Electron capture from B⁴⁺ (n = 2) into Na¹⁰⁺ (n = 4)

An electron in ℝ³ has H = −½Δ − 11/r_A − 5/r_B in atomic units, with A and B fixed R apart. In ξ = (r_A+r_B)/R and η = (r_B−r_A)/R, the level 4dσ of NaB¹⁵⁺ has axial angular momentum m = 0, one node in ξ and 2 nodes in η, and 5fσ has one more in η (the names are those of the united atom). How close do their energies E come for 6 ≤ R ≤ 9?

Bounds are rounded outwards (lower ones down, upper ones up). Percentages and the tables' bounds on the gap come from the printed numbers.

A's n = 4 parabolic state with n₁ = 1, n₂ = 2 has E ≈ −121/32 − 5/R − 30/(11R²) + 360/(121R³), and B's n = 2 state with n₂ = 0 has E ≈ −25/8 − 11/R + 33/(5R²) − 66/(25R³). To order 1/R these uncertified curves meet at 6/(21/32) = 9.14, and with all their terms at 7.37. Their combinations have 2 + 0 = 2 or 3 nodes in η.

With E = −2p²/R², 2r_Ar_B(H−E) is the sum of X = −∂(ξ²−1)∂ + p²(ξ²−1) − 16Rξ on ξ > 1 and Y = −∂(1−η²)∂ + p²(1−η²) − 6Rη on |η| < 1. Both levels use X's second eigenvalue α, with Y's third or fourth β. Those never coincide, so 4dσ and 5fσ can't cross. As α + β grows with p and vanishes at a level, the level is above a trial energy exactly when α + β > 0 there. On Laguerre and Legendre series, X and Y are diagonal plus a sum of squares. Dropping the squares beyond a cut gives exact floors under α and β, and zeroing the coefficients beyond it gives ceilings.
At R = 7.40565 and p = 11.10847, 4dσ has α ≤ −63.3989 and β ≤ 63.3987, so α + β ≤ −0.0002, and 5fσ has α ≥ −63.39897 and β ≥ 63.39917, so α + β ≥ 0.0002. In Y, 123.4(1−η²) − 44.43η crests at η = −0.18 with the value 127.4, 64.0 above 4dσ's β ≈ 63.4, so the electron has to tunnel from B to A.

At 7.40565, cuts at N Laguerre and L Legendre terms give:
N | L | 4dσ | 5fσ | apart by at least | time
3 | 13 | [−4.565, −4.498] | [−4.511, −4.487] | overlap | 8 ms
3 | 15 | [−4.511, −4.498] | [−4.510, −4.498] | overlap | 8 ms
4 | 17 | [−4.500108, −4.500009] | [−4.500017, −4.499973] | overlap | 9 ms
4 | 19 | [−4.500035, −4.500014] | [−4.500000, −4.499980] | 0.000014 | 10 ms
5 | 19 | [−4.5000178, −4.5000168] | [−4.4999833, −4.4999824] | 0.0000335 | 9 ms
5 | 21 | [−4.5000170, −4.5000169] | [−4.4999826, −4.4999825] | 0.0000343 | 9 ms

From 6 to 9 the two trade places. The last column has each one's probability (uncertified) of being on B's side of the crest in Y's potential.
R | 4dσ | 5fσ | gap ≤ | on B
6 | [−4.80, −4.79] | [−4.68, −4.67] | 0.13 | >0.99, <0.01
7.4045 | [−4.500202, −4.500201] | [−4.500115, −4.500114] | 8.8×10⁻⁵ | 0.96, 0.04
7.4053 | [−4.500069, −4.500068] | [−4.500027, −4.500026] | 4.3×10⁻⁵ | 0.79, 0.21
7.40565 | [−4.50001691, −4.50001690] | [−4.49998253, −4.49998252] | 3.44×10⁻⁵ | 0.50, 0.50
7.406 | [−4.499973, −4.499972] | [−4.499931, −4.499930] | 4.3×10⁻⁵ | 0.21, 0.79
7.4065 | [−4.499918, −4.499917] | [−4.499849, −4.499848] | 7.0×10⁻⁵ | 0.07, 0.93
9 | [−4.367, −4.366] | [−4.272, −4.271] | 0.096 | <0.01, >0.99

A table says nothing between its rows, but the product RE falls as R grows, by the virial theorem. So on a stretch [x, y] the gap is at least (y × 5fσ's floor at y − x × 4dσ's ceiling at x)/y. For instance,
on [8.82, 9], (8.82×4.379 − 9×4.272)/9 ≥ 0.0194;
on [8.66, 8.82], (8.66×4.39 − 8.82×4.294)/8.82 ≥ 0.0163;
on [8.52, 8.66], (8.52×4.401 − 8.66×4.314)/8.66 ≥ 0.0158;
on [7.405656, 7.40568], (7.405656×4.500016 − 7.40568×4.499979)/7.40568 ≥ 2.24×10⁻⁵;
on [7.405632, 7.405656], (7.405632×4.500019 − 7.405656×4.499982)/7.405656 ≥ 2.24×10⁻⁵;
on [7.405608, 7.405632], (7.405608×4.500022 − 7.405632×4.499985)/7.405632 ≥ 2.24×10⁻⁵;
on [6.15, 6.28], (6.15×4.757 − 6.28×4.638)/6.28 ≥ 0.0205;
on [6, 6.15], (6×4.79 − 6.15×4.66)/6.15 ≥ 0.0131.
176 stretches prove a gap of at least 2.00×10⁻⁵, 270 stretches (2.8 s) prove 3.20×10⁻⁵, and 423 stretches (4.2 s) prove 3.38×10⁻⁵. So the least gap is in [3.38×10⁻⁵, 3.44×10⁻⁵], which fixes it to 1.8%; its top end is 0.0011% of B⁴⁺'s n = 2 binding energy.

The slopes of the two series differ by 6/R² − 18.7/R³ + 16.8/R⁴ = 0.0689 at R = 7.41. With that, Landau–Zener theory (no bound) gives even odds of capture in one passage at the radial speed π(3.44×10⁻⁵)²/(2 ln 2 × 0.0689) = 3.9×10⁻⁸.